Raising a lower bound with dressed operators: 4 electrons in 5 orbitals of the molecule B1CC=[SiH]1

The molecule C₂H₅BSi (SMILES B1CC=[SiH]1, with its heavy atoms numbered from the left). Bond lengths in Å: C3–Si 1.82; Si–H9 1.46. We keep 4 electrons in 5 localized RHF/6-31G orbitals, and freeze the other 32. Filled in the mean field: 1 = σ(Si–H9), 2 = σ(C3–Si). Empty: 3 = π*(C3–Si), 4 = σ*(C3–Si), 5 = σ*(Si–H9).

Let a_p and b_p remove an up and a down electron from orbital p, and E_pq = a_p†a_q + b_p†b_q. Then H = Σ h_pq E_pq + ½ Σ (pq|rs) (E_pq E_rs − δ_qr E_ps) is defined by these rounded integrals, with h_pq = h_qp and (pq|rs) = (qp|rs) = (rs|pq). Any others are set to zero. That can drop small repulsion integrals, apart from their mean field, which we add to h. With that and the rounding, this H is only a model of the active space. Energies are in millihartree.
h11 = −1683, h22 = −1682, h33 = −1131, h44 = −997, h55 = −1003, h12 = −59, h13 = 15, h14 = 53, h15 = −1, h23 = 1, h25 = −28, h34 = −13, h35 = −7, h45 = 115
(11|11) = 559, (11|22) = 267, (11|33) = 290, (11|44) = 301, (11|55) = 526, (22|22) = 576, (22|33) = 359, (22|44) = 457, (22|55) = 285, (33|33) = 344, (33|44) = 347, (33|55) = 298, (44|44) = 426, (44|55) = 312, (55|55) = 532
(12|12) = 7, (13|13) = 21, (14|14) = 20, (15|15) = 131, (23|23) = 30, (24|24) = 93, (25|25) = 13, (34|34) = 23, (35|35) = 20, (45|45) = 21
(11|13) = −6, (11|14) = 3, (11|15) = −79, (11|23) = −22, (11|24) = −46, (11|25) = 29, (11|35) = 10, (22|12) = 11, (22|13) = −6, (22|14) = −32, (22|15) = 43, (22|23) = 38, (22|24) = 82, (22|25) = −19, (22|34) = 24, (22|35) = −18, (22|45) = −33, (33|12) = 4, (33|13) = 2, (33|14) = −9, (33|15) = 41, (33|23) = 4, (33|24) = 15, (33|25) = −6, (33|34) = 2, (33|35) = −4, (33|45) = −7, (44|12) = 6, (44|13) = 2, (44|14) = −16, (44|15) = 45, (44|23) = 14, (44|24) = 44, (44|25) = −11, (44|34) = 3, (44|35) = −6, (44|45) = −15, (55|13) = −6, (55|15) = −90, (55|23) = −20, (55|24) = −41, (55|25) = 26, (55|35) = 9, (55|45) = 2
(12|13) = −4, (12|14) = −9, (12|15) = 11, (12|23) = −2, (12|24) = −8, (12|25) = 6, (12|35) = −4, (12|45) = −8, (13|15) = 6, (13|23) = 3, (13|25) = −4, (13|34) = −7, (13|35) = 18, (14|15) = −3, (14|23) = −5, (14|24) = −4, (14|25) = −6, (14|45) = 18, (15|23) = −4, (15|24) = −8, (15|25) = −8, (15|35) = −4, (15|45) = −2, (23|24) = 35, (23|25) = −8, (23|34) = 2, (23|45) = −8, (24|25) = −20, (24|34) = 3, (24|35) = −7, (24|45) = −9, (25|34) = −2, (25|35) = −2, (25|45) = −7, (34|35) = −7, (35|45) = 2

E₀ is the lowest energy of this finite-basis H for 4 electrons with total spin 0. ⟨H⟩ is linear in the moments γ_pq = ⟨E_pq⟩ and Γ(pq|rs) = ⟨E_pq E_rs⟩ − δ_qr γ_ps, the spin-free one- and two-electron reduced density matrices (RDMs). As H is real, we can take the state to be real, with γ_pq = γ_qp and Γ(pq|rs) = Γ(rs|pq) = Γ(qp|sr). Minimizing ⟨H⟩ over all values of the moments that meet a chosen set of necessary conditions is a semidefinite program, and gives a lower bound (the variational 2-RDM method, or bootstrap).

Our operators are the excitations E_pq, the triplet excitations M_pq = √6 b_p†a_q, the singlet pairs S_pq = b_q a_p + b_p a_q, the triplet pairs T_pq = √6 a_q a_p, the hole pairs S† and T†, and c_p = √2 a_p and c†. The square roots only clear fractions. Averaging a state over all directions of its spin leaves γ and Γ unchanged, so we always do so, for trial states too. Then γ and Γ determine the averages of our operators' products. Normal ordering gives
⟨E_pq†E_rs⟩ = δ_pr γ_qs + Γ(qp|rs)
⟨M_pq†M_rs⟩ = 3δ_pr γ_qs − Γ(qp|rs) − 2Γ(qs|rp)
⟨S_pq†S_rs⟩ = Γ(pr|qs) + Γ(ps|qr)
⟨T_pq†T_rs⟩ = Γ(pr|qs) − Γ(ps|qr)
For holes, add 2δ_pq w_rs + 2δ_rs w_pq − δ_ps w_rq − δ_rq w_ps to each Γ(pq|rs), where w = δ − γ.

The N-representability conditions that we impose are:
- Sum rules, two for the number of electrons and one for the total spin: Σ γ_pp = 4, Σ_r Γ(pq|rr) = 3γ_pq and Σ_r Γ(pr|rq) = 0.
- Box bounds: 0 ≤ γ_pp ≤ 2, 0 ≤ Γ(pp|qq) ≤ 4, and any other γ is within ±1 and Γ within ±2.
- ⟨A†A⟩ ≥ 0 for each single operator A above.
- The square O†O has ⟨O†O⟩ ≥ 0 for every real combination O of the operators in a chosen basis, so that their moment matrix ⟨A†B⟩ is positive semidefinite. It has a block for each type of operator, and the constant 1 counts as type E. Complete blocks give the P (S, T), Q (S†, T†) and G (E, M) conditions.

This H is small enough to diagonalize, so we do that first. To make a trial state, we take the main kets of the exact lowest state, and optimize and round their amplitudes. This trial state, which we don't normalize, gives an upper bound. In its kets, pq creates the singlet pair a_p†b_q† + a_q†b_p†, and pp creates a_p†b_p†.
ψ = 500|11 22⟩ − 47|22 55⟩ − 36|11 44⟩ − 17|11 34⟩ − 15|11 33⟩ + 9|11 45⟩ − 8|22 33⟩ − 5|22 44⟩ + 4|11 35⟩ − 4|11 55⟩ − 4|12 55⟩ − 4|22 35⟩ − 3|11 23⟩ + 3|13 22⟩ + 3|14 23⟩ + 3|22 45⟩ + 3|44 55⟩ − 2|12 35⟩ − 2|12 44⟩ − 2|12 45⟩ + 2|33 55⟩ + 2|34 55⟩
Its energy is U ≈ −4565.306, and its correlation energy, counted from its first ket, is 24. The orbitals hold 1.98, 1.98, 0.01, 0.01 and 0.02 electrons. By the gap we mean U minus the lower bound, and by a gain or loss a rise or fall of the lower bound. We also solve with complete blocks beforehand, and use that bound and E₀ to judge our progress and decide when to stop.

We start with the operators that act only within orbitals {1, 2, 4, 5} or {3}:
Complete blocks: c, c†
Block E: all but E13, E23, E31, E32, E34, E35, E43 and E53
Block M: all but M13, M23, M31, M32, M34, M35, M43 and M53
Block S: all but S13, S23, S34 and S35
Block S†: all but S13†, S23†, S34† and S35†
Block T: all but T13, T23, T34 and T35
Block T†: all but T13†, T23†, T34† and T35†
The bound is then −6068.

The solver's cost grows with the size of the moment matrix, so here we add dressed operators: fixed combinations of up to 7 terms, each of which takes only one row. To find candidates, we take the matrix that each block would have if it were complete, as 1 − θ times its value at the minimizer plus θ times its value in ψ. We search it for small submatrices with a negative eigenvalue, and round the lowest eigenvectors of the most promising. There are three ways to use each: imposing only its own square, adding it to the basis as one operator, so that it can mix with the others in its block, and adding each of its terms separately. Each way includes the one before. At each step we try each candidate as one operator, and keep the one that gains most. Afterwards we compare the three ways for the winner and a random sample of the others. Choices are made before rounding, and ties or very near ties are broken arbitrarily. Gains, losses and computed bounds follow from the rounded gaps, so a very small gain or loss shows as zero. Moments, matrix entries, weights and other diagnostics are each rounded from unrounded values, so they can disagree in the last digits, or show as zero when small. Numbers are computed in floating point unless they are called proved. Proved bounds are rounded outwards, and the windows between them come from the printed numbers, as do percentages. By the minimizer we mean the optimal moments, taken near their analytic centre if they aren't unique.

The dual solution is a certificate: it writes ⟨H⟩ as the bound plus nonnegative terms, such as weighted squares. A term's slack is its value in ψ, so the slacks add up to the gap and show where the bound, or ψ, falls short. In a tight certificate, an operator's square can therefore have a large weight only if the operator nearly annihilates ψ. A certificate's split into squares isn't unique, so squares that we quote in different places can come from different splits.

Step 1. The gap is 1503. We try 17 candidates, and show 5.
The off-diagonal moments that lower the minimizer's energy most, relative to ψ, are Γ(22|23) = −2 (−0.01 in ψ; coefficient 76 in ⟨H⟩, counting every term with this moment), Γ(23|42) = −2 (0.00 in ψ; coefficient 70 in ⟨H⟩), Γ(23|24) = −2 (−0.07 in ψ; coefficient 70 in ⟨H⟩) and Γ(22|34) = −2 (0.00 in ψ; coefficient 48 in ⟨H⟩).
The minimizer has Γ(14|32) = 2 (0.00 in ψ; coefficient −10 in ⟨H⟩), Γ(11|33) = 0.00, Γ(12|34) = 0, Γ(13|31) = 0.00, Γ(22|44) = 0.00 and Γ(24|42) = 0.00. For O = T13 + T24,
⟨O†O⟩ = [Γ(11|33) − Γ(13|31)] + [Γ(22|44) − Γ(24|42)] + 2[Γ(12|34) − Γ(14|32)] = 0.00 + 0.00 − 4.00 = −4.00, against 0.02 in ψ.
θ | O | ⟨O†O⟩ | in ψ | gain from its square | as one operator | as separate terms
0 | M12 + M13 | −12 | 0.1 | 93 | 326 | 326
0 | S23 + S24 | −8.0 | <0.01 | 192 | 546 | 546
0 | S23† + 0.8 S34† + 0.7 S22† + 0.7 S24† − 0.7 S25† − 0.6 S45† | −36 | 1.8 | 392 | 665 | 860
0.7 | S25† + 0.9 S12† − 0.8 S13† − 0.8 S23† − 0.5 S35† − 0.4 S34† | −36 | 0.8 | 196 | 238 | 1136
0 | T13 + T24 | −4.0 | 0.02 | 0 | 0 | 0
We keep S23† + 0.8 S34† + 0.7 S22† + 0.7 S24† − 0.7 S25† − 0.6 S45†. Since S25† puts an electron into the nearly full σ(C3–Si), it nearly annihilates ψ, and its square averages to only 0.018 there.

Step 2. The gap is 838. We try 21 candidates, and show 6.
Off the diagonal, the energy is lowered most by Γ(22|23) = −2 (−0.01 in ψ; coefficient 76 in ⟨H⟩), Γ(23|42) = −2 (0.00 in ψ; coefficient 70 in ⟨H⟩) and Γ(11|23) = 2 (−0.02 in ψ; coefficient −44 in ⟨H⟩).
The minimizer has Γ(13|41) = 2 (−0.01 in ψ; coefficient 0 in ⟨H⟩) and Γ(14|32) = 2 (0.00 in ψ; coefficient −10 in ⟨H⟩). For A = T13†, B = T14†, C = T24† and D = T23†,
⟨A†A⟩ = 6 − 3γ11 − 3γ33 + Γ(11|33) − Γ(13|31) = 0.04
⟨A†B⟩ = −3γ34 + Γ(11|34) − Γ(13|41) = −3.41, ⟨B†B⟩ = 6 − 3γ11 − 3γ44 + Γ(11|44) − Γ(14|41) = 0.07
⟨A†C⟩ = Γ(12|34) − Γ(14|32) = −2, ⟨B†C⟩ = −3γ12 + Γ(12|44) − Γ(14|42) = −0.04, ⟨C†C⟩ = 6 − 3γ22 − 3γ44 + Γ(22|44) − Γ(24|42) = 0.19
⟨A†D⟩ = −3γ12 + Γ(12|33) − Γ(13|32) = 0.00, ⟨B†D⟩ = Γ(12|43) − Γ(13|42) = 0, ⟨C†D⟩ = −3γ34 + Γ(22|34) − Γ(23|42) = 2.80, ⟨D†D⟩ = 6 − 3γ22 − 3γ33 + Γ(22|33) − Γ(23|32) = 0.03
So O = A + 0.8B + 0.8C − 0.5D has ⟨O†O⟩ = −11, against 0.1 in ψ.
θ | O | ⟨O†O⟩ | in ψ | gain from its square | as one operator | as separate terms
0 | E22 + E23 − 0.9 E11 − 0.9 E35 | −15 | 0.1 | 114 | 417 | 616
0 | M13 − M35 − M53 + 0.9 M11 − 0.9 M15 − 0.9 M33 + 0.9 M55 | −129 | 0.1 | 126 | 215 | 475
0 | S33 − S55 + 0.8 S13 + 0.8 S23 − 0.8 S34 − 0.8 S35 − 0.7 S11 | −66 | 1.5 | 115 | 263 | 505
0.7 | S33 − S34 − S35 − S55 | −32 | <0.1 | 73 | 219 | 326
0 | T13† + 0.8 T14† + 0.8 T24† − 0.5 T23† | −11 | 0.1 | 12 | 39 | 67
0 | T13† + T14† | −6.7 | 0.11 | 8 | 31 | 31
We keep E22 + E23 − 0.9 E11 − 0.9 E35. To see why E11 and E22 go together, note that E11|11 22⟩ = E22|11 22⟩. So this ket of ψ is annihilated by E11 − E22. Its square averages to 0.073 in ψ, against 4.0 for E11 alone.

Step 3. The gap is 421. We try 23 candidates, and show 5.
Slack in each block or other part of the certificate, leaving out any that rounds to zero: box bounds 397, E 7, M 2, S 1, S† 13, c 1.
Terms with most slack, taking at most one from each block: 24(2 − Γ(24|43)) has 49; 17(2 + Γ(24|53)) has 35.
The minimizer has Γ(24|43) = 2 (0.00 in ψ; coefficient 6 in ⟨H⟩), γ44 = 0.01, Γ(24|42) = 0.00 and Γ(34|43) = 0.00. For O = E24 − E34,
⟨O†O⟩ = [γ44 + Γ(24|42)] + [γ44 + Γ(34|43)] − 2Γ(24|43) = 0.01 + 0.01 − 4.00 = −3.98, against 0.03 in ψ.
θ | O | ⟨O†O⟩ | in ψ | gain from its square | as one operator | as separate terms
0 | E24 − E34 | −4.0 | 0.03 | 48 | 121 | 121
0 | M13 − M33 + M53 + M55 | −48 | <0.1 | 90 | 205 | 356
0.7 | M35 + M53 − 0.9 M33 + 0.9 M55 + 0.7 M13 + 0.7 M15 + 0.7 M25 | −95 | 0.1 | 98 | 205 | 384
0 | M15 − M33 + M35 + M53 | −48 | 0.1 | 98 | 151 | 206
0.7 | T15 − 0.7 T23 + 0.7 T34 | −11 | <0.1 | 11 | 64 | 76
We keep M35 + M53 − 0.9 M33 + 0.9 M55 + 0.7 M13 + 0.7 M15 + 0.7 M25. Since M25 puts an electron into the nearly full σ(C3–Si), it nearly annihilates ψ, and its square averages to only 0.0037 there.

Step 4. The gap is 215.7. We try 22 candidates, and show 5.
Slack by part: box bounds 184, E 7, M 6, S 2, S† 8, c 4, c† 5.
Terms with most slack: 20(2 + Γ(12|31)) has 40; 10(2 − Γ(11|13)) has 21; 8.4(2 − Γ(35|54)) has 17.
Off the diagonal, the energy is lowered most by Γ(23|42) = −1.77 (0.00 in ψ; coefficient 70 in ⟨H⟩), Γ(22|23) = −0.56 (−0.01 in ψ; coefficient 76 in ⟨H⟩), Γ(23|54) = 1.81 (0.00 in ψ; coefficient −16 in ⟨H⟩) and Γ(11|13) = 2 (0.01 in ψ; coefficient −12 in ⟨H⟩).
The minimizer has Γ(13|54) = −2 (0.00 in ψ; coefficient 0 in ⟨H⟩) and Γ(24|53) = −2 (0.00 in ψ; coefficient −14 in ⟨H⟩). For A = E13, B = E24, C = E35 and D = E45,
⟨A†A⟩ = γ33 + Γ(13|31) = 0
⟨A†B⟩ = Γ(13|42) = 2, ⟨B†B⟩ = γ44 + Γ(24|42) = 0.02
⟨A†C⟩ = Γ(13|53) = 0.00, ⟨B†C⟩ = Γ(24|53) = −2, ⟨C†C⟩ = γ55 + Γ(35|53) = 0.03
⟨A†D⟩ = Γ(13|54) = −2, ⟨B†D⟩ = Γ(24|54) = 0.00, ⟨C†D⟩ = Γ(35|54) = 2, ⟨D†D⟩ = γ55 + Γ(45|54) = 0.03
So O = A − B − C + D has ⟨O†O⟩ = −16, against 0.1 in ψ.
θ | O | ⟨O†O⟩ | in ψ | gain from its square | as one operator | as separate terms
0 | E13 − E24 − E35 + E45 | −16 | 0.1 | 43.8 | 164.5 | 193.4
0 | M11 + M13 − 0.7 M44 − 0.6 M23 + 0.6 M31 − 0.6 M33 | −47 | 2.2 | 37.8 | 132.1 | 196.8
0 | M13 + 0.8 M11 − 0.6 M33 | −16 | <0.1 | 22.2 | 115.3 | 115.3
0 | M11 + 0.8 M13 − 0.6 M23 | −16 | <0.1 | 40.9 | 163.5 | 194.8
0.7 | T13† − 0.8 T12† − 0.7 T14† + 0.7 T25† − 0.6 T23† − 0.3 T34† | −18 | 0.6 | 32.8 | 40.2 | 110.7
We keep E13 − E24 − E35 + E45.

Step 5. The gap is 51.2. We try 20 candidates, and show 6.
Slack by part: box bounds 24, E 8, M 6, S 1, S† 10, c 2.
Terms with most slack: 8.1(2 + Γ(25|34)) has 16; the square of S24† + 0.74 S22† + 0.3 S23† + 0.28 S25† + … with weight 74 has 10.
The minimizer has Γ(25|43) = 2 (0.00 in ψ; coefficient −4 in ⟨H⟩) and Γ(14|32) = −1.68 (0.00 in ψ; coefficient −10 in ⟨H⟩). For A = S24†, B = S13† and C = S35†,
⟨A†A⟩ = 2 − γ22 − γ44 + Γ(22|44) + Γ(24|42) = 0.03
⟨A†B⟩ = Γ(12|34) + Γ(14|32) = −1.68, ⟨B†B⟩ = 2 − γ11 − γ33 + Γ(11|33) + Γ(13|31) = 0.04
⟨A†C⟩ = Γ(23|45) + Γ(25|43) = 2.92, ⟨B†C⟩ = −γ15 + Γ(13|35) + Γ(15|33) = −0.01, ⟨C†C⟩ = 2 − γ33 − γ55 + Γ(33|55) + Γ(35|53) = 1.94
So O = A + 0.6B − 0.6C has ⟨O†O⟩ = −4.8, against 0.72 in ψ.
θ | O | ⟨O†O⟩ | in ψ | gain from its square | as one operator | as separate terms
0 | M23 + M54 | −10 | 0.1 | 9.6 | 36.4 | 36.4
0.7 | S34 − 0.9 S44 − 0.7 S23 − 0.5 S24 − 0.5 S55 − 0.3 S22 | −14 | 0.3 | 8.9 | 24.9 | 33.0
0 | S22† + 0.9 S23† + 0.8 S24† − 0.7 S34† + 0.6 S13† + 0.5 S44† | −15 | 1.9 | 9.0 | 19.3 | 26.2
0 | S24† + 0.6 S13† − 0.6 S35† | −4.8 | 0.72 | 6.4 | 23.1 | 32.4
0.7 | S22† + 0.8 S23† + 0.6 S13† | −4.7 | 0.05 | 13.4 | 20.3 | 26.2
0 | T14† − T23† − 0.8 T13† + 0.6 T24† + 0.4 T45† | −14 | 1.1 | 16.3 | 24.2 | 25.7
We keep M23 + M54.

If a square averages to −v at the minimizer, forcing it up to zero should raise the bound by about kv²/2, where k is its stiffness. A new operator often gains more than that, since it allows other squares too. One extra solve gives the stiffness of every square: 1/k = gᵀ(∇²Φ)⁻¹g, where g is the gradient of that average with respect to the independent moments, and Φ = −μ Σ log det is the interior-point solver's barrier, summed over the blocks and scalar inequalities, at the central path's point with μ = gap/200. These estimates can be a poor guide, so we leave them out at steps where box bounds account for much of the gap.

Step 6. The gap is 14.83. We try 22 candidates, and show 6.
Slack by part: E 4.6, M 4.4, S 0.8, S† 4.9, T 0.1.
Terms with most slack: the square of S22† − 0.96 S25† + 0.45 S24† − 0.38 S11† + … with weight 58 has 4.2; the square of E35 + 0.71 E11 + 0.68 E55 − 1.06 + … with weight 48 has 2.7.
Off the diagonal, the energy is lowered most by Γ(23|42) = −0.17 (0.00 in ψ; coefficient 70 in ⟨H⟩), Γ(22|23) = −0.13 (−0.01 in ψ; coefficient 76 in ⟨H⟩), Γ(23|45) = 0.44 (0.00 in ψ; coefficient −16 in ⟨H⟩) and Γ(23|54) = 0.35 (0.00 in ψ; coefficient −16 in ⟨H⟩).
The minimizer has Γ(11|34) = 0.58 (0.01 in ψ; coefficient 0 in ⟨H⟩), Γ(13|41) = −0.38 (−0.01 in ψ; coefficient 0 in ⟨H⟩), Γ(11|33) = 0.04, Γ(11|44) = 0.02, Γ(13|31) = −0.02 and Γ(14|41) = −0.01. For O = T13 − T14,
⟨O†O⟩ = [Γ(11|33) − Γ(13|31)] + [Γ(11|44) − Γ(14|41)] − 2[Γ(11|34) − Γ(13|41)] = 0.06 + 0.03 − 1.92 = −1.83, against 0.01 in ψ.
θ | O | ⟨O†O⟩ | in ψ | k | kv²/2 | gain from its square | as one operator | as separate terms
0.7 | E55 + 0.7 E34 + 0.7 E43 | −2.1 | 0.05 | 1.3 | 2.9 | 2.35 | 4.22 | 6.45
0 | M54 + 0.7 M35 − 0.6 M53 | −3.4 | 0.05 | 0.34 | 2.0 | 1.69 | 5.33 | 7.28
0 | S34 − S55 | −1.9 | 0.04 | 1.2 | 2.2 | 1.86 | 6.17 | 6.17
0.7 | S34 − 0.9 S55 | −1.7 | 0.03 | 1.5 | 2.2 | 1.87 | 6.17 | 6.17
0 | S13† − 0.7 S14† + 0.7 S24† | −0.44 | 0.032 | 6.3 | 0.61 | 0.63 | 4.51 | 4.51
0 | T13 − T14 | −1.8 | 0.01 | 2.3 | 3.7 | 3.01 | 5.43 | 5.43
We keep S34 − S55.

Step 7. The gap is 8.66. We try 12 candidates, and show 4.
The minimizer has Γ(24|34) = −0.39 (0.00 in ψ; coefficient 6 in ⟨H⟩). For A = S23†, B = S22†, C = S14† and D = S44†,
⟨A†A⟩ = 2 − γ22 − γ33 + Γ(22|33) + Γ(23|32) = 0.01
⟨A†B⟩ = −2γ23 + 2Γ(22|23) = 0.00, ⟨B†B⟩ = 4 − 4γ22 + 2Γ(22|22) = 0.05
⟨A†C⟩ = Γ(12|43) + Γ(13|42) = −0.05, ⟨B†C⟩ = 2Γ(12|42) = 0.00, ⟨C†C⟩ = 2 − γ11 − γ44 + Γ(11|44) + Γ(14|41) = 0.02
⟨A†D⟩ = 2Γ(24|34) = −0.78, ⟨B†D⟩ = 2Γ(24|24) = −0.26, ⟨C†D⟩ = −2γ14 + 2Γ(14|44) = 0.02, ⟨D†D⟩ = 4 − 4γ44 + 2Γ(44|44) = 3.97
So O = A + 0.3B + 0.2C + 0.2D has ⟨O†O⟩ = −0.19, against 0.14 in ψ.
θ | O | ⟨O†O⟩ | in ψ | k | kv²/2 | gain from its square | as one operator | as separate terms
0 | S35 + 0.1 S11 | −0.030 | 0.034 | 500 | 0.23 | 0.23 | 2.13 | 2.13
0 | S23† + 0.3 S22† + 0.2 S14† + 0.2 S44† | −0.19 | 0.14 | 13 | 0.23 | 0.18 | 1.23 | 1.23
0 | S23† + 0.2 S44† | −0.14 | 0.17 | 13 | 0.13 | 0.10 | 1.23 | 1.23
0.7 | S11† − S23† − 0.8 S22† + 0.1 S35† − 0.1 S44† + 0.1 S55† | −0.27 | 0.043 | 10 | 0.36 | 0.53 | 1.76 | 2.67
We keep S35 + 0.1 S11.

Step 8. The gap is 6.53. We try 14 candidates, and show 6.
Terms with most slack: the square of E35 − 0.66 E13 − 0.54 E24 − 0.98 + … with weight 37 has 1.5; the square of M23 + 0.96 M35 + 0.96 M53 + 0.93 M55 + … with weight 4.9 has 0.7.
Off the diagonal, the energy is lowered most by Γ(15|15) = −0.211 (−0.186 in ψ; coefficient 131 in ⟨H⟩), Γ(24|34) = −0.32 (0.00 in ψ; coefficient 6 in ⟨H⟩) and Γ(14|23) = 0.19 (0.02 in ψ; coefficient −10 in ⟨H⟩).
The minimizer has Γ(24|34) = −0.32 (0.00 in ψ; coefficient 6 in ⟨H⟩), γ33 = 0.01, γ44 = 0.01, Γ(22|44) = 0.00, Γ(24|42) = 0.00, Γ(33|44) = 0.01 and Γ(34|43) = 0.00. For O = M24 − M43,
⟨O†O⟩ = [3γ44 − 2Γ(22|44) − Γ(24|42)] + [3γ33 − 2Γ(33|44) − Γ(34|43)] + 6Γ(24|34) = 0.03 + 0.01 − 1.92 = −1.88, against 0.05 in ψ.
θ | O | ⟨O†O⟩ | in ψ | k | kv²/2 | gain from its square | as one operator | as separate terms
0 | M24 − M43 | −1.9 | 0.05 | 0.24 | 0.43 | 0.33 | 1.77 | 1.77
0 | S23† + 0.2 S44† | −0.088 | 0.17 | 13 | 0.05 | 0.04 | 0.81 | 0.81
0.7 | S23† + 0.6 S22† + 0.5 S24† + 0.4 S14† + 0.1 S44† | −0.14 | 0.031 | 36 | 0.35 | 0.33 | 0.81 | 0.81
0 | T45 − 0.7 T13 − 0.7 T23 | −0.38 | 0.008 | 6.0 | 0.43 | 0.45 | 0.81 | 1.27
0 | T34 − 0.7 T25 | −0.056 | 0.026 | 200 | 0.31 | 0.31 | 0.83 | 0.83
0 | T24† − 0.9 T13† + 0.7 T14† − 0.4 T25† | −0.012 | 0.079 | 36 | <0.01 | 0.00 | 0.02 | 0.02
We keep M24 − M43.

Step 9. The gap is 4.76. We try 24 candidates, and show 6.
Terms with most slack: the square of E23 − 0.64 E35 − 0.6 E11 + 0.64 + … with weight 39 has 1.2; the square of S35 − 0.64 S33 + 0.56 S45 − 0.29 S34 + … with weight 44 has 0.45.
Off the diagonal, the energy is lowered most by Γ(15|15) = −0.202 (−0.186 in ψ; coefficient 131 in ⟨H⟩), Γ(14|23) = 0.21 (0.02 in ψ; coefficient −10 in ⟨H⟩), γ14 = −0.012 (0.000 in ψ; coefficient 106 in ⟨H⟩) and Γ(23|24) = −0.085 (−0.067 in ψ; coefficient 70 in ⟨H⟩).
The minimizer has Γ(14|23) = 0.207 (0.02 in ψ; coefficient −10 in ⟨H⟩), γ22 = 1.98, γ44 = 0.014, Γ(14|41) = −0.009, Γ(14|42) = 0.001, Γ(23|24) = −0.08, Γ(23|32) = 0.00 and Γ(24|42) = 0.00. For O = E14 − 0.3 E24 − 0.1 E32,
⟨O†O⟩ = [γ44 + Γ(14|41)] + 0.09[γ44 + Γ(24|42)] + 0.01[γ22 + Γ(23|32)] − 0.6Γ(14|42) − 0.2Γ(14|23) + 0.06Γ(23|24) = 0.005 + 0.001 + 0.020 − 0.001 − 0.041 − 0.005 = −0.021, against 0.014 in ψ.
θ | O | ⟨O†O⟩ | in ψ | k | kv²/2 | gain from its square | as one operator | as separate terms
0 | E23 − 0.9 E14 + 0.6 E13 + 0.1 E32 − 0.1 E41 + 0.1 E42 | −0.069 | 0.027 | 320 | 0.76 | 0.69 | 1.07 | 1.83
0 | E14 − 0.3 E24 − 0.1 E32 | −0.021 | 0.014 | 3000 | 0.66 | 0.49 | 1.60 | 1.60
0 | E14 − 0.1 E32 | −0.016 | 0.016 | 3300 | 0.42 | 0.36 | 1.60 | 1.60
0 | M24 − 0.8 M13 + 0.2 M53 + 0.1 M31 − 0.1 M42 | −0.066 | 0.052 | 21 | 0.05 | 0.07 | 0.37 | 0.91
0 | M44 + 0.7 M34 − 0.4 M54 | −0.017 | 0.0037 | 3100 | 0.45 | 0.57 | 1.04 | 1.04
0 | T23 + 0.7 T14 − 0.6 T13 | −0.042 | 0.0075 | 89 | 0.08 | 0.13 | 0.27 | 0.42
We keep E14 − 0.3 E24 − 0.1 E32.

Step 10. The gap is 3.16. We try 26 candidates, and show 5.
Terms with most slack: the square of E11 + 0.98 E55 + 0.48 E54 − 1.49 + … with weight 57 has 0.44; the square of S35 − 0.82 S33 + 0.48 S45 − 0.33 S44 + … with weight 37 has 0.37.
Off the diagonal, the energy is lowered most by Γ(15|15) = −0.198 (−0.186 in ψ; coefficient 131 in ⟨H⟩), Γ(22|24) = −0.005 (0.000 in ψ; coefficient 164 in ⟨H⟩) and Γ(22|23) = −0.022 (−0.012 in ψ; coefficient 76 in ⟨H⟩).
The minimizer has Γ(34|53) = 0.006 (0.000 in ψ; coefficient −14 in ⟨H⟩) and Γ(35|53) = −0.005 (0.000 in ψ; coefficient 20 in ⟨H⟩). For A = E53, B = E43, C = E25 and D = E44,
⟨A†A⟩ = γ33 + Γ(35|53) = 0.004
⟨A†B⟩ = Γ(34|53) = 0.0056, ⟨B†B⟩ = γ33 + Γ(34|43) = 0.008
⟨A†C⟩ = Γ(25|35) = 0.004, ⟨B†C⟩ = Γ(25|34) = −0.003, ⟨C†C⟩ = γ55 + Γ(25|52) = 0.009
⟨A†D⟩ = Γ(35|44) = −0.006, ⟨B†D⟩ = γ34 + Γ(34|44) = 0.012, ⟨C†D⟩ = Γ(25|44) = −0.001, ⟨D†D⟩ = γ44 + Γ(44|44) = 0.027
So O = A − 0.9B − 0.5C + 0.5D has ⟨O†O⟩ = −0.014, against 0.0063 in ψ.
θ | O | ⟨O†O⟩ | in ψ | k | kv²/2 | gain from its square | as one operator | as separate terms
0 | E53 − 0.9 E43 − 0.5 E25 + 0.5 E44 | −0.014 | 0.0063 | 310 | 0.03 | 0.04 | 0.51 | 0.61
0.7 | E43 − 0.9 E53 − 0.5 E44 + 0.4 E25 + 0.4 E54 − 0.3 E45 − 0.2 E34 | −0.020 | 0.0022 | 370 | 0.07 | 0.10 | 0.60 | 0.80
0 | M24 − 0.8 M15 − 0.6 M13 − 0.1 M42 + 0.1 M51 + 0.05 M31 − 0.05 M32 | −0.035 | 0.011 | 83 | 0.05 | 0.07 | 0.34 | 0.74
0 | T23 + 0.9 T34 − 0.9 T45 + 0.7 T24 + 0.6 T35 − 0.3 T25 | −0.066 | 0.0061 | 29 | 0.06 | 0.08 | 0.18 | 0.40
0.7 | T24† + 0.6 T23† − 0.4 T15† − 0.4 T25† + 0.2 T14† | −0.012 | 0.0029 | 530 | 0.04 | 0.05 | 0.06 | 0.06
We keep E43 − 0.9 E53 − 0.5 E44 + 0.4 E25 + 0.4 E54 − 0.3 E45 − 0.2 E34. The operator E44 − 1.8 E43 takes an electron from the combination of orbitals φ4 − 1.8φ3 (where φ_p is orbital p), which holds only 0.001 electrons. So its square averages to only 0.0048 in ψ, against 0.024 for E44 alone.

Step 11. The gap is 2.559. We try 21 candidates, and show 6.
The minimizer has Γ(15|53) = −0.005 (0.000 in ψ; coefficient −8 in ⟨H⟩) and Γ(13|55) = 0.005 (0.000 in ψ; coefficient −12 in ⟨H⟩). For A = T15 and B = T35,
⟨A†A⟩ = Γ(11|55) − Γ(15|51) = 0.002
⟨A†B⟩ = Γ(13|55) − Γ(15|53) = 0.0092, ⟨B†B⟩ = Γ(33|55) − Γ(35|53) = 0.006
So O = A − 0.8B has ⟨O†O⟩ = −0.0089, against 0.0033 in ψ.
θ | O | ⟨O†O⟩ | in ψ | k | kv²/2 | gain from its square | as one operator | as separate terms
0.7 | E24 + 0.9 E13 + 0.5 E23 + 0.1 E42 + 0.05 E32 − 0.04 E52 + 0.03 E31 | −0.011 | 0.0009 | 880 | 0.053 | 0.088 | 0.515 | 0.584
0.7 | S23 − 0.8 S55 + 0.4 S33 − 0.3 S13 − 0.07 S11 + 0.01 S22 | −0.012 | 0.0010 | 170 | 0.012 | 0.012 | 0.139 | 0.191
0 | S22† + 0.4 S12† + 0.07 S44† + 0.06 S34† − 0.05 S35† − 0.05 S45† + 0.04 S33† | −0.0034 | 0.0027 | 9900 | 0.057 | 0.063 | 0.187 | 0.218
0 | T23 + T34 + 0.9 T15 + 0.9 T24 − 0.7 T13 + 0.7 T14 | −0.045 | 0.0054 | 42 | 0.043 | 0.048 | 0.075 | 0.196
0 | T15 − 0.8 T35 | −0.0089 | 0.0033 | 630 | 0.025 | 0.029 | 0.081 | 0.081
0 | T24 + 0.6 T34 − 0.3 T13 | −0.0061 | 0.0012 | 1200 | 0.022 | 0.031 | 0.114 | 0.134
We keep E24 + 0.9 E13 + 0.5 E23 + 0.1 E42 + 0.05 E32 − 0.04 E52 + 0.03 E31. Note that E13|22 33⟩ = E31|11 22⟩. These kets have amplitudes −8 and 500 in ψ, so they cancel in E13 + 0.016 E31. Its square averages to 0.00043 in ψ, against 0.00093 for E13 alone.

Step 12. The gap is 2.044. We try 23 candidates, and show 6.
Slack by part: E 0.80, M 0.53, S 0.36, S† 0.25, T 0.10.
Off the diagonal, the energy is lowered most by Γ(22|24) = −0.007 (0.000 in ψ; coefficient 164 in ⟨H⟩), Γ(15|15) = −0.192 (−0.186 in ψ; coefficient 131 in ⟨H⟩), Γ(24|24) = −0.148 (−0.142 in ψ; coefficient 93 in ⟨H⟩) and Γ(13|13) = −0.056 (−0.031 in ψ; coefficient 21 in ⟨H⟩).
The minimizer has Γ(44|44) = 0.0117 (0.0105 in ψ) and Γ(33|44) = 0.0055 (0.0024 in ψ). For A = M44, B = M34 and C = M54,
⟨A†A⟩ = 3γ44 − 3Γ(44|44) = 0.0077
⟨A†B⟩ = −3Γ(34|44) = −0.0162, ⟨B†B⟩ = 3γ44 − 2Γ(33|44) − Γ(34|43) = 0.031
⟨A†C⟩ = −3Γ(44|45) = 0.0084, ⟨B†C⟩ = −Γ(34|45) − 2Γ(35|44) = 0.001, ⟨C†C⟩ = 3γ44 − 2Γ(44|55) − Γ(45|54) = 0.035
So O = A + 0.5B − 0.2C has ⟨O†O⟩ = −0.0029, against 0.0012 in ψ.
θ | O | ⟨O†O⟩ | in ψ | k | kv²/2 | gain from its square | as one operator | as separate terms
0.7 | M15 − 0.9 M24 − 0.1 M51 + 0.07 M42 + 0.04 M32 − 0.02 M31 | −0.016 | 0.0010 | 3000 | 0.38 | 0.297 | 0.509 | 0.584
0 | M44 + 0.5 M34 − 0.2 M54 | −0.0029 | 0.0012 | 17000 | 0.071 | 0.092 | 0.251 | 0.251
0 | S23 − S55 − 0.1 S11 | −0.014 | 0.0014 | 170 | 0.017 | 0.019 | 0.096 | 0.096
0 | T24 − 0.6 T13 + 0.6 T23 | −0.0076 | 0.0040 | 1300 | 0.038 | 0.050 | 0.129 | 0.167
0 | T24† − 0.7 T15† + 0.7 T23† − 0.3 T25† − 0.2 T13† + 0.2 T14† | −0.0029 | 0.0055 | 1200 | 0.005 | 0.007 | 0.009 | 0.009
0 | T24† + 0.7 T23† − 0.5 T15† − 0.3 T25† + 0.2 T14† | −0.0014 | 0.0030 | 1800 | 0.002 | 0.002 | 0.003 | 0.003
We keep M15 − 0.9 M24 − 0.1 M51 + 0.07 M42 + 0.04 M32 − 0.02 M31. Note that M24|11 44⟩ = −M42|11 22⟩. These kets have amplitudes −36 and 500 in ψ, so they cancel in M24 − 0.072 M42. Its square averages to 0.0092 in ψ, against 0.040 for M24 alone.

Step 13. The gap is 1.535. We try 23 candidates, and show 6.
θ | O | ⟨O†O⟩ | in ψ | k | kv²/2 | gain from its square | as one operator | as separate terms
0.7 | E23 − 0.5 E24 + 0.014 E32 − 0.01 E41 + 0.006 E22 | −0.00037 | 0.000044 | 26000 | 0.002 | 0.003 | 0.083 | 0.083
0.7 | M34 + M44 + 0.6 M43 − 0.6 M53 − 0.5 M33 − 0.4 M11 + 0.4 M13 | −0.016 | 0.0028 | 520 | 0.067 | 0.089 | 0.163 | 0.231
0 | S55 − 0.9 S23 + 0.1 S11 | −0.0048 | 0.0013 | 200 | 0.002 | 0.004 | 0.037 | 0.037
0 | T13 − T24 − 0.8 T23 − 0.4 T14 + 0.4 T15 | −0.015 | 0.0017 | 490 | 0.055 | 0.072 | 0.090 | 0.123
0 | T24† + 0.6 T23† − 0.3 T15† − 0.3 T25† + 0.2 T14† | −0.0029 | 0.0022 | 3500 | 0.015 | 0.018 | 0.026 | 0.026
0 | T24† + 0.6 T23† − 0.3 T25† + 0.1 T14† | −0.0021 | 0.0022 | 6000 | 0.013 | 0.017 | 0.026 | 0.026
We keep M34 + M44 + 0.6 M43 − 0.6 M53 − 0.5 M33 − 0.4 M11 + 0.4 M13. The operator M33 − 0.6 M34 takes an electron from the combination of orbitals φ3 − 0.6φ4, which holds only 0.001 electrons. So its square averages to only 0.0024 in ψ, against 0.0087 for M33 alone.

Step 14. The gap is 1.372. We try 21 candidates, and show 4.
Slack by part: E 0.63, M 0.33, S 0.22, S† 0.14, T 0.05.
θ | O | ⟨O†O⟩ | in ψ | k | kv²/2 | gain from its square | as one operator | as separate terms
0 | E15 − 0.3 E25 + 0.2 E33 − 0.2 E34 + 0.1 E51 + 0.01 E31 − 0.01 E52 | −0.00059 | 0.00031 | 19000 | 0.003 | 0.004 | 0.136 | 0.225
0 | E15 − 0.3 E25 + 0.2 E33 − 0.2 E34 + 0.1 E51 + 0.01 E31 | −0.00044 | 0.00052 | 19000 | 0.002 | 0.002 | 0.136 | 0.225
0 | M13 − 0.8 M22 + 0.7 M23 + 0.2 M21 − 0.03 M31 − 0.02 M32 + 0.02 M52 | −0.0034 | 0.0063 | 550 | 0.003 | 0.004 | 0.030 | 0.057
0 | T13 − T24 − 0.6 T23 − 0.5 T14 | −0.011 | 0.0015 | 730 | 0.044 | 0.047 | 0.054 | 0.067
We keep E15 − 0.3 E25 + 0.2 E33 − 0.2 E34 + 0.1 E51 + 0.01 E31 − 0.01 E52. Note that E15|22 55⟩ = E51|11 22⟩. These kets have amplitudes −47 and 500 in ψ, so they cancel in E15 + 0.094 E51. Its square averages to 0.00040 in ψ, against 0.018 for E15 alone.

Step 15. The gap is 1.236. We try 20 candidates, and show 6.
θ | O | ⟨O†O⟩ | in ψ | k | kv²/2 | gain from its square | as one operator | as separate terms
0 | M44 + 0.4 M34 − 0.3 M54 − 0.2 M13 − 0.1 M21 | −0.0012 | 0.0016 | 16000 | 0.012 | 0.016 | 0.065 | 0.087
0 | S15 − S23 + 0.5 S14 | −0.0042 | 0.00064 | 810 | 0.007 | 0.008 | 0.050 | 0.050
0 | S11† − 0.5 S23† − 0.5 S24† − 0.2 S22† + 0.1 S55† + 0.03 S35† + 0.02 S33† | −0.0047 | 0.0025 | 1300 | 0.014 | 0.013 | 0.046 | 0.108
0.7 | S11† − 0.5 S22† − 0.1 S23† + 0.09 S55† − 0.03 S34† + 0.027 S35† − 0.024 S44† | −0.0016 | 0.00038 | 19000 | 0.024 | 0.028 | 0.095 | 0.108
0 | T15 − 0.8 T23 − 0.6 T24 + 0.5 T13 + 0.5 T35 | −0.0070 | 0.0010 | 570 | 0.014 | 0.018 | 0.026 | 0.039
0.7 | T15 − 0.7 T23 − 0.6 T24 + 0.5 T13 | −0.0047 | 0.00084 | 920 | 0.010 | 0.015 | 0.027 | 0.028
We keep S11† − 0.5 S22† − 0.1 S23† + 0.09 S55† − 0.03 S34† + 0.027 S35† − 0.024 S44†. Note that S22†|11 44⟩ = S44†|11 22⟩. These kets have amplitudes −36 and 500 in ψ, so they cancel in S22† + 0.072 S44†. Its square averages to 0.016 in ψ, against 0.037 for S22† alone.

With 15 dressed operators, the bound is −4566.447 and the gap is 1.141. We stop here, because the gap meets our target of 1.213. We did try 20 more candidates, which would have gained up to 0.056, but we leave them out. The operators' squares alone would leave a gap of 840, and their separate terms (21 new operators) would leave 0.935.
For comparison, a greedy search with up to 15 plain operators picks these, with the gap after each: E23 → 638; E35 → 340; M34 → 142.3; E13 → 19.93; S34 → 8.44; S35 → 6.90; E53 → 5.47; E43 → 4.32; E32 → 2.871; M23 and M32 → 1.881; M31 → 1.577; E34 → 1.426; E31 → 1.294; S35† → 1.194.

Completing every block, which gives all of P, Q and G, would leave a gap of 0.854. Adding the T1 and T2 conditions as well, ⟨O†O + OO†⟩ ≥ 0 for every cubic O, would leave 0.122.

The sum-of-squares certificate for the conditions that we chose, rounded to rational numbers and verified in exact arithmetic, proves E₀ ≥ −4566.448. These are some of its main squares:
weight | operator | slack
223 | S15 − 0.38 S55 + 0.15 S14 − 0.11 S24 + … | 0.06
63 | E55 + 0.99 E11 − 0.65 E15 − 1.22 + … | 0.18
53 | M15 + 0.72 M24 − 0.56 M22 − 0.55 M55 + … | 0.09
49 | S34 + 0.51 S44 − 0.36 S45 + 0.22 S55 + … | 0.01
32 | E24 − 0.69 E11 − 0.66 E55 + 0.97 + … | 0.06
27 | S22† + 0.97 S11† + 0.1 S55† + 0.09 S24† + … | 0.03

With the trial state, we have proved −4566.448 ≤ E₀ ≤ −4565.306, a window of 1.142, or 4.8% of ψ's correlation energy. Our earlier diagonalization gave E₀ ≈ −4565.428, so the lower bound is off by 1.020 and the upper by 0.122.